The spectral gap from a supersymmetric partner

On the line let W = x³/2 + 2x + 3 and H₋ = −d²/dx² + W² − W′. Its gap Δ is the slowest relaxation rate of the diffusion dX = −2W(X)dt + √2·dB. Bound Δ.

Bounds are rounded outwards (lower ones down, upper ones up). Percentages come from the rounded numbers as printed.

With Q = d/dx + W, H₋ = Q†Q annihilates the normalizable exp(−∫W). QQ† has the same spectrum without that zero, so Δ is the lowest level of H = QQ† = −d²/dx² + V, with V = W² + W′. Here V = x⁶/4 + 2x⁴ + 3x³ + 11x²/2 + 12x + 11.

As H = H₋ + 2W′ and
  2W′ − 4 = 3x² ≥ 0
the Bakry–Émery bound is Δ ≥ 4.

For real w(x), integrating ‖ψ′ + wψ‖² by parts gives H = A†A + U, with A = d/dx + w and U = V + w′ − w². As A†A ≥ 0, Δ ≥ inf U, and a number lies under U if the difference can be written with no negative term.

With w = ax³, U = (1/4 − a²)x⁶ + 2x⁴ + 3x³ + (3a + 11/2)x² + 12x + 11, and inf U is largest near a = 0.500. For w = x³/2,
  w′ = 3x²/2 and w² = x⁶/4
  U = 2x⁴ + 3x³ + 7x² + 12x + 11
  U − 39/8 = 2x⁴ + 3x³ + 7x² + 12x + 49/8 = (x + 1)²[2(x − 1/4)² + 39/8] + 2(x + 3/4)² ≥ 0
so Δ ≥ 39/8 > 4.87.

With w = bx² + a, U = x⁶/4 + (2 − b²)x⁴ + 3x³ + (11/2 − 2ab)x² + (2b + 12)x + 11 − a², and inf U is largest near a = 1.33 and b = −1.72. For w = 5/4 − 5x²/3,
  w′ = −10x/3 and w² = 25x⁴/9 − 25x²/6 + 25/16
  U = x⁶/4 − 7x⁴/9 + 3x³ + 29x²/3 + 26x/3 + 151/16
  U − 991/144 = (x + 4/3)²[(x + 5/6)²[(1/4)(x − 13/6)² + 55/72] + (1/4)(x + 49/108)² + 929/29160] + (49/1215)(x + 13/21)² ≥ 0
so Δ ≥ 991/144 > 6.88.

No orthogonality is needed for an upper bound on the partner. Take ψ = φ = e^(−5(x + 5/6)²/3), so that ψ′/φ = −10x/3 − 25/9. Averaging over the normalized φ², x is Gaussian with mean −5/6 and variance 3/20, so ⟨x⟩ = −5/6, ⟨x²⟩ = 38/45, ⟨x³⟩ = −103/108, ⟨x⁴⟩ = 19031/16200 and ⟨x⁶⟩ = 39616/18225. Then
  kinetic = ⟨100x²/9 + 500x/27 + 625/81⟩ = 760/81 − 1250/81 + 625/81 = 5/3
  potential = ⟨x⁶/4 + 2x⁴ + 3x³ + 11x²/2 + 12x + 11⟩ = 9904/18225 + 19031/8100 − 103/36 + 209/45 − 10 + 11 = 4138/729
and Δ ≤ 5/3 + 4138/729 = 5353/729 < 7.35.

So 6.88 ≤ Δ ≤ 7.35, a gap of 6.5% of Δ itself. Numerically (uncertified) Δ ≈ 7.272. On the same scale the lower bounds 4.00, 4.87 and 6.88 miss it by 45%, 33% and 5.4%, and the upper by 1.1%.